Temple's bound for He₂H₆⁹⁺ as a piece of the triangular lattice

Nuclei 1–8, of charges 1, 1, 1, 1, 1, 1, 2, 2, are fixed in the xy plane at (0,2), (1,1), (1,3), (2,2), (3,1), (3,3), (4,0) and (4,4), with x in units of 0.5 and y in units of 0.5√3. An electron in ℝ³, at distances r₁, …, r₈ from them, has H = −½Δ − 1/r₁ − … − 1/r₆ − 2/r₇ − 2/r₈ in atomic units. We enclose its ground energy E from a trial function's mean ⟨H⟩ and variance σ².

Bounds are rounded outwards (lower ones down, upper ones up), and gaps come from the printed numbers. Each basis's ⟨H⟩ and Eckart's numerator are rounded up, and ρ and Eckart's denominator down.

The point group C₂v makes the sites within {2,3}, {5,6} and {7,8} equivalent. The distances, which the sums use unrounded, are
site | to 1 | to 2 | to 3 | to 4 | to 5 | to 6 | to 7 | to 8 | others' charge/distance, summed | ⟨H⟩ in its 1s orbital
1 | 0 | 1 | 1 | 1 | 1.73 | 1.73 | 2.65 | 2.65 | 5.67 | −5.23
2 | 1 | 0 | 1.73 | 1 | 1 | 2 | 1.73 | 3 | 5.90 | −5.40
4 | 1 | 1 | 1 | 0 | 1 | 1 | 2 | 2 | 7.00 | −6.04
5 | 1.73 | 1 | 2 | 1 | 0 | 1.73 | 1 | 2.65 | 6.41 | −5.69
7 | 2.65 | 1.73 | 3 | 2 | 1 | 2.65 | 0 | 3.46 | 3.74 | −5.69

The ground state has no node, so the group leaves it unchanged, and all trial functions below are invariant too. If ρ is at most the next level of that symmetry, then ⟨(H−E)(H−ρ)⟩ ≥ 0, so E ≥ ⟨H⟩ − σ²/(ρ − ⟨H⟩) once ⟨H⟩ < ρ. Birman–Schwinger with N Sturmian shells on each of the 8 sites and a bounded tail certifies these floors under the first three such levels:
N | lowest | second | third | time
2 | −11.0 | −9.16 | −8.29 | 40 ms
4 | −7.43 | −6.89 | −5.59 | 50 ms
6 | −7.18 | −6.11 | −5.15 | 0.2 s
8 | −7.15 | −5.95 | −5.05 | 0.4 s
12 | −7.138 | −5.879 | −5.002 | 5.5 s
So take ρ = −5.88.

As a first trial function u, add up
−e^(−0.4r₁²) + 3e^(−3r₁²);
4e^(−3rᵢ²) for i = 2,3;
6e^(−0.4r₄²) + 10e^(−3r₄²);
−e^(−0.4rᵢ²) + 5e^(−3rᵢ²) for i = 5,6;
2e^(−3rᵢ²) for i = 7,8.
With T = −½Δ and V = T − H, normalized u has ⟨T⟩ = 1.43, ⟨V⟩ = 8.47, ‖Tu‖² = 5.68, 2⟨Tu,Vu⟩ = 30.53 and ⟨V²⟩ = 76.36. So ⟨H⟩ is in [−7.04, −7.03] and σ² = ‖Hu‖² − ⟨H⟩² ≈ 5.68 − 30.53 + 76.36 − 49.48, from unrounded integrals, is at most 2.03, which gives E ≥ −7.04 − 2.03/1.15 ≥ −8.81.

Now give each site Gaussians with exponents 0.08×2.5ʲ, j = 0–31 for s, 1–10 for p, 1–6 for d and 2–4 for f, and keep their combinations of that symmetry; the interval integrals take 32 s. Temple uses the Ritz vector, and Lehmann's bound is Temple's maximized over the basis, which grows in j or in angular momentum, whichever gives the smaller σ². The split is the percentage of σ² within 0.06 of a site, from 0.06 to 0.6, and beyond 0.6 (uncertified).
basis | size | ⟨H⟩ | σ² ≤ | split | Temple | Lehmann | its gap/(−E)
s, j≤3 | 20 | −7.055 | 1.85 | 35/53/12 | −8.63 | −8.51 | 20%
s, j≤6 | 35 | −7.122 | 0.847 | 75/22/3 | −7.81 | −7.71 | 8.2%
s, j≤10 | 55 | −7.123 | 0.252 | 53/38/9 | −7.33 | −7.31 | 2.6%
s, j≤15 | 80 | −7.1235 | 0.140 | 17/67/16 | −7.237 | −7.211 | 1.2%
sp, j≤15 | 160 | −7.1330 | 0.0271 | 58/31/11 | −7.155 | −7.152 | 0.27%
sp, j≤20 | 185 | −7.13306 | 0.0139 | 18/61/21 | −7.1442 | −7.1419 | 0.12%
spd, j≤20 | 263 | −7.13351 | 0.00166 | 89/8/3 | −7.1349 | −7.1348 | 0.018%
spd, j≤25 | 288 | −7.133513 | 0.000358 | 49/36/15 | −7.13380 | −7.13375 | 0.0033%
spd, j≤31 | 318 | −7.133513 | 0.000218 | 16/59/25 | −7.13369 | −7.13365 | 0.0019%
spdf, j≤31 | 366 | −7.1335152 | 0.000105 | 16/62/22 | −7.133599 | −7.133587 | 0.0010%
In the last row Temple's bound is 0.000105/1.25 ≈ 8.4×10⁻⁵ under ⟨H⟩, and beats the Sturmian floor −7.138.

Raising the top exponent from 7.3×10⁶ to 7.1×10⁸ divides σ² by 4.6 and lifts Temple's bound by 0.0011, while the unrounded ⟨H⟩ moves by less than 10⁻⁹. A missing cusp costs variance in proportion to (charge × ψ)² at the site. The best ψ has |ψ| = 0.37 at {1}, |ψ| = 0.42 at {2,3}, |ψ| = 0.85 at {4}, |ψ| = 0.49 at {5,6} and |ψ| = 0.25 at {7,8}, which, counting every site, predicts shares of 6%, 16%, 33%, 22% and 23%; within 0.06 of the sites, the row spd, j≤20 has 6%, 16%, 33%, 22% and 23% (rounded to total 100%).

Leaving out some of the 366 functions moves the two unrounded bounds as follows:
left out | ⟨H⟩ rises by | Lehmann falls by
j>10 | 6.8×10⁻⁶ | 0.095
exponents up to 0.2 | 2.1×10⁻⁶ | 1.6×10⁻⁵
p | 0.00033 | 0.011
d | 0.00037 | 0.0065
f | 2.1×10⁻⁶ | 5.5×10⁻⁵
those on {1} | 0.0027 | 0.013
those on {2,3} | 0.0066 | 0.057
those on {4} | 0.014 | 0.10
those on {5,6} | 0.010 | 0.056
those on {7,8} | 0.0064 | 0.0031

The second level's floor from N = 2, −9.16, is under E itself and can't serve as ρ. With ρ = −6.89 from N = 4, Temple's last gap would be 0.00043 in place of 8.4×10⁻⁵. Ignoring symmetry, ρ couldn't exceed the first excited level, about −6.262 (uncertified), which would widen the gap at least 1.4-fold. Lehmann's method with two levels under ρ = −5.01 gives E ≥ −7.133558. Its floor for the second level of this symmetry, with the second Ritz value, puts that level in [−5.85415, −5.85397], which is [1.27936, 1.27959] above E. By Eckart's inequality, at most (⟨H⟩ − E)/(ρ − E) ≤ 4.3×10⁻⁵/1.25 ≤ 3.5×10⁻⁵ of the last Ritz vector's squared norm lies outside the true state. Altogether −7.133558 ≤ E ≤ −7.1335152.